Building the Kantorovich potential of three electrons on 13 sites of a kagome lattice

A finite lattice model has three electrons, at most two per site. Along two unit vectors at 60°, the sites are A (5,0), B (2,1), C (4,1), D (2,2), E (3,2), F (2,3), G (0,4), H (1,4), J (2,4), K (3,4), L (4,4), M (5,4), P (4,5):

        A
   B   C
    D E
     F
  G H J K L M
           P

The gate-screened pair energy 100(1/r − 1/√(r² + 9)) is rounded to w = 68, 29, 22, 13, 10, 7, 6, 5, 4, 4, 3, 3, 2 at squared distances r² = 1, 3, 4, 7, 9, 12, 13, 16, 19, 21, 25, 27, 28. A pair on one site has w = 210. The mean occupations are ρ = A 0.15, B 0.1, C 0.3, D 0.25, E 0.35, F 0.25, G 0.2, H 0.2, J 0.25, K 0.2, L 0.3, M 0.15, P 0.3. A plan is a mixture of configurations (lists of occupied sites) with these means, and V is the least mean repulsion of any plan. No quantum state with these occupations has less.

The pair energies are
    A   B   C   D   E   F   G   H   J   K   L   M   P
A 210  13  68  13  22  10   4   5   6   7   6   5   4
B     210  22  68  29  22  13  13  10   6   4   3   2
C         210  29  68  22   6  10  13  13  10   6   5
D             210  68  68  22  29  22  13   7   4   4
E                 210  68  13  22  29  22  13   7   6
F                     210  29  68  68  29  13   6   7
G                         210  68  22  10   5   3   4
H                             210  68  22  10   5   6
J                                 210  68  22  10  13
K                                     210  68  22  29
L                                         210  68  68
M                                             210  68
P                                                 210

Given any potential u on the sites, call a configuration's repulsion minus its sum of u its net energy. If c is the lowest of the 442 net energies, averaging gives V ≥ c + Σ u_i ρ_i. Start from the Hartree potential Σ_j w_ij ρ_j, rounded: u = A 75, B 73, C 126, D 133, E 160, F 153, G 87, H 120, J 135, K 122, L 130, M 89, P 112. The lowest is EHL, with c = 45 − 160 − 120 − 130 = −365, so V ≥ −365 + 369.35 = 4.35.

If every lowest configuration has at most k electrons in a set S, but ρ(S) > k, raising u on S by δ gains δ(ρ(S) − k), until a fuller configuration ties. Each step scans many sets for an S with a large gain. It lists the configurations that are lowest, then one that ties with them soonest and its present net energy.
1. S = ABDGKM has ρ = 1.05 but gets none from EHL. DJL has 1 there, at 51 − 133 − 135 − 130 = −347, so δ = 18. Now u = (93, 91, 126, 151, 160, 153, 105, 120, 135, 140, 130, 107, 112), c = −365, V ≥ 23.25.
2. S = ABMP has ρ = 0.7 but gets none from DJL, EHL. DJP has 1 there, at 39 − 151 − 135 − 112 = −359, so δ = 6. Now u = (99, 97, 126, 151, 160, 153, 105, 120, 135, 140, 130, 113, 118), c = −365, V ≥ 27.45.
3. S = ABCGHJ has ρ = 1.2 but gets at most 1 from DJL, DJP, DKM, EHL, EJP. CDJ has 2 there, at 64 − 126 − 151 − 135 = −348, so δ = 17. Now u = (116, 114, 143, 151, 160, 153, 122, 137, 152, 140, 130, 113, 118), c = −382, V ≥ 30.85.
4. S = B has ρ = 0.1 but gets none from CDJ, CJP, DJL, DJP, EHL, EJP. BCJ has 1 there, at 45 − 114 − 143 − 152 = −364, so δ = 18. Now u = (116, 132, 143, 151, 160, 153, 122, 137, 152, 140, 130, 113, 118), c = −382, V ≥ 32.65.
5. S = ABFGHKM has ρ = 1.25 but gets at most 1 from BCJ, CDJ, CJP, DJL, DJP, EHL, EJP. EGK has 2 there, at 45 − 160 − 122 − 140 = −377, so δ = 5. Now u = (121, 137, 143, 151, 160, 158, 127, 142, 152, 145, 130, 118, 118), c = −387, V ≥ 33.9.
6. S = ADFMP has ρ = 1.1 but gets none from BCJ, EGK, EHL. BFL has 1 there, at 39 − 137 − 158 − 130 = −386, so δ = 1. Now u = (122, 137, 143, 152, 160, 159, 127, 142, 152, 145, 130, 119, 119), c = −387, V ≥ 35.
7. S = ADGLP has ρ = 1.2 but gets at most 1 from BCJ, BFL, CFL, CFM, CFP, DJM, EGK, EHL, EHM, EHP. ADK has 2 there, at 33 − 122 − 152 − 145 = −386, so δ = 1. Now u = (123, 137, 143, 153, 160, 159, 128, 142, 152, 145, 131, 119, 120), c = −388, V ≥ 35.2.
8. S = ABCGHJKLMP has ρ = 2.15 but gets 2 from ADK, BFL, CFL, CFP, DJM, EGK, EGL, EHL, EHP. BCJ has 3 there, at 45 − 137 − 143 − 152 = −387, so δ = 1. Now u = (124, 138, 144, 153, 160, 159, 129, 143, 153, 146, 132, 120, 121), c = −390, V ≥ 35.35.
9. S = JKLP has ρ = 1.05 but gets 1 from ADK, BCJ, BFL, CFL, CFP, CGK, DJM, EGK, EGL, EHL, EHP. DJP has 2 there, at 39 − 153 − 153 − 121 = −388, so δ = 2. Now u = (124, 138, 144, 153, 160, 159, 129, 143, 155, 148, 134, 120, 123), c = −392, V ≥ 35.45.
10. S = AFGHJ has ρ = 1.05 but gets 1 from ADK, BCJ, BFL, CFL, CFP, CGK, DJM, DJP, EGK, EGL, EHL, EHP. ADJ has 2 there, at 41 − 124 − 153 − 155 = −391, so δ = 1. Now u = (125, 138, 144, 153, 160, 160, 130, 144, 156, 148, 134, 120, 123), c = −393, V ≥ 35.5.

No set is short now, yet the lowest configurations still can't be mixed into ρ. Maximizing over all potentials at once, a linear program, gives u = (127, 138, 144, 151, 160, 160, 130, 144, 157, 149, 135, 122, 124), c = −394 and V ≥ 35.65. Its lowest configurations do yield a plan, which attains that bound:
probability | configuration | repulsion | sum of u
0.25 | CFP | 22 + 5 + 7 = 34 | 428
0.2 | EHL | 22 + 13 + 10 = 45 | 439
0.1 | ADK | 13 + 7 + 13 = 33 | 427
0.1 | DJM | 22 + 4 + 10 = 36 | 430
0.1 | EGL | 13 + 13 + 5 = 31 | 425
0.05 | ADJ | 13 + 6 + 22 = 41 | 435
0.05 | BJM | 10 + 3 + 10 = 23 | 417
0.05 | BJP | 10 + 2 + 13 = 25 | 419
0.05 | CGK | 6 + 13 + 10 = 29 | 423
0.05 | EGK | 13 + 22 + 10 = 45 | 439
Hence V = 0.25·34 + 0.2·45 + 0.1·33 + 0.1·36 + 0.1·31 + 0.05·41 + 0.05·23 + 0.05·25 + 0.05·29 + 0.05·45 = 35.65, which is 148.73 below the mean field, ½Σ_ij w_ij ρ_i ρ_j = 184.38. Relative to that 148.73, the gap was 21% initially, 5.5% after step 2, 1.2% after step 5, 0.20% after step 8 and 0.10% after step 10.

An error in the potential leaves the bound valid, at this price:
change | a lowest configuration | change in c | change in Σ u_i ρ_i | loss
u_E + 5 | EGK | −5 | 1.75 | 3.25
u_E − 5 | ADJ | 0 | −1.75 | 1.75
u_P + 5 | BJP | −5 | 1.5 | 3.5
u_P − 5 | ADJ | 0 | −1.5 | 1.5
u_J + 5 | ADJ | −5 | 1.25 | 3.75
u_J − 5 | ADK | 0 | −1.25 | 1.25
u_K + 5 | ADK | −5 | 1 | 4
u_K − 5 | ADJ | 0 | −1 | 1